A massless particle in a shifted logarithmic potential in one dimension: local-energy bounds for a nonlocal operator

In the continuum in one dimension (ħ = c = 1), H = |p| + V(r), where |p| = √(−∇²), r = |x| and V = 10 ln(1 + r). Bound the lowest level E for even parity and odd parity. Gaps are relative to the kinetic energy.

Bounds are rounded outwards (lower ones down, upper ones up). Gaps come from the printed numbers.

Dividing out x turns the odd sector into the radial problem in D = 3 dimensions, and the even one has D = 1. The kernel of |p| is negative off the diagonal, so Barta's inequality survives: E ≥ inf L, with L = V + (|p|ψ)/ψ, for any positive ψ. Take ψ = z^h Q(z), with z = a²/(a² + r²), h = (D + 1)/2 and a polynomial Q. Since z^h is the Poisson kernel, |p| acts on it by a derivative in a, and further derivatives give |p|z^(h+j) = z^h Tⱼ(z)/a, with T₀ = 2hz − 1 and Tⱼ₊₁ = Tⱼ + [Tⱼ/2 − (1 − z)(hTⱼ + zTⱼ′)]/(h + j). For each number of terms, a is chosen anew and linear programs choose Q, which is rounded to integers, and interval arithmetic proves each infimum. The tables show L at a few radii, the Ritz upper bound from the same functions, and the gap between the two bounds.

For even parity, D = 1, and the recursion starts with T₀ = −1 + 2z, T₁ = −1/2 − 2z + 4z², T₂ = −3/8 − 3z/4 − 3z² + 6z³ and T₃ = −5/16 − z/2 − z² − 4z³ + 8z⁴.
- a = 0.4 and Q = 1 give L = V + (−5 + 10z)/2 ≥ 2.5, tightest at r = 0. This ψ has ⟨|p|⟩ = 5/4 and ⟨V⟩ ≈ 2.0745.
- a = 0.4 and Q = 7 + 3z give L = V + (−85 + 80z + 120z²)/(4Q) ≥ 2.87, tightest at r = 0.
- a = 0.25 and Q = 8 − 7z + 3z² give L = V + (−45 + 222z − 296z² + 144z³)/(2Q) ≥ 3.12, tightest at r ≈ 0 and 0.14.
- a = 0.3 and Q = 24 + 141z − 500z² + 783z³ − 600z⁴ + 183z⁵ give L ≥ 3.186, tightest at r ≈ 0 and 0.11.
- With four terms the search removed under 15% of the error, so no bound is listed.
terms | L(0.03) | L(0.1) | L(0.2) | L(0.4) | L(1) | lower | upper | gap | lower bound's time
1 | 2.77 | 3.16 | 3.32 | 3.36 | 5.12 | 2.5 | 3.325 | 55% | 6 ms
2 | 3.13 | 3.41 | 3.31 | 2.92 | 4.51 | 2.87 | 3.270 | 26% | 0.2 s
3 | 3.30 | 3.18 | 3.16 | 3.14 | 4.76 | 3.12 | 3.273 | 10% | 0.2 s
6 | 3.335 | 3.191 | 3.217 | 3.255 | 3.770 | 3.186 | 3.2483 | 4.1% | 0.4 s
With up to eight terms Ritz reaches 3.2477, which leaves a gap of 4.1% of the kinetic energy, itself about 1.51.

For odd parity, D = 3, and the recursion starts with T₀ = −1 + 4z, T₁ = −1/4 − 2z + 6z², T₂ = −1/8 − z/2 − 3z² + 8z³ and T₃ = −5/64 − z/4 − 3z²/4 − 4z³ + 10z⁴.
- a = 0.5 and Q = 1 give L = V + (−2 + 8z) ≥ 5.97, tightest at r ≈ 0 and 0.62. This ψ has ⟨|p|⟩ = 3 and ⟨V⟩ ≈ 3.3925.
- a = 0.4 and Q = 19 − 24z + 11z² give L = V + (−575 + 4740z − 7080z² + 3520z³)/(16Q) ≥ 6.258, tightest at r ≈ 0.62.
- a = 0.5 and Q = 11 + 15z − 35z² + 20z³ give L = V + (−191 + 424z + 2880z² − 5760z³ + 3200z⁴)/(8Q) ≥ 6.278, tightest at r ≈ 0, 0.30 and 0.65.
- a = 0.5 and Q = 4 + 471z − 1468z² + 2181z³ − 1635z⁴ + 499z⁵ give L ≥ 6.339, tightest at r ≈ 0.23, 0.45 and 0.89.
- With two terms the search removed under 15% of the error, so no bound is listed.
terms | L(0.08) | L(0.25) | L(0.5) | L(1) | L(2.5) | lower | upper | gap | lower bound's time
1 | 6.57 | 6.63 | 6.05 | 6.53 | 10.84 | 5.97 | 6.393 | 15% | 8 ms
3 | 6.576 | 6.281 | 6.297 | 6.748 | 10.962 | 6.258 | 6.382 | 4.3% | 0.3 s
4 | 6.662 | 6.302 | 6.310 | 6.618 | 10.676 | 6.278 | 6.3659 | 3.1% | 0.3 s
6 | 6.617 | 6.342 | 6.343 | 6.351 | 7.311 | 6.339 | 6.3629 | 0.83% | 0.4 s
With up to eight terms Ritz reaches 6.3629, which leaves a gap of 0.83% of the kinetic energy, itself about 2.87.

The step from even parity to odd parity is between 3.091 and 3.177.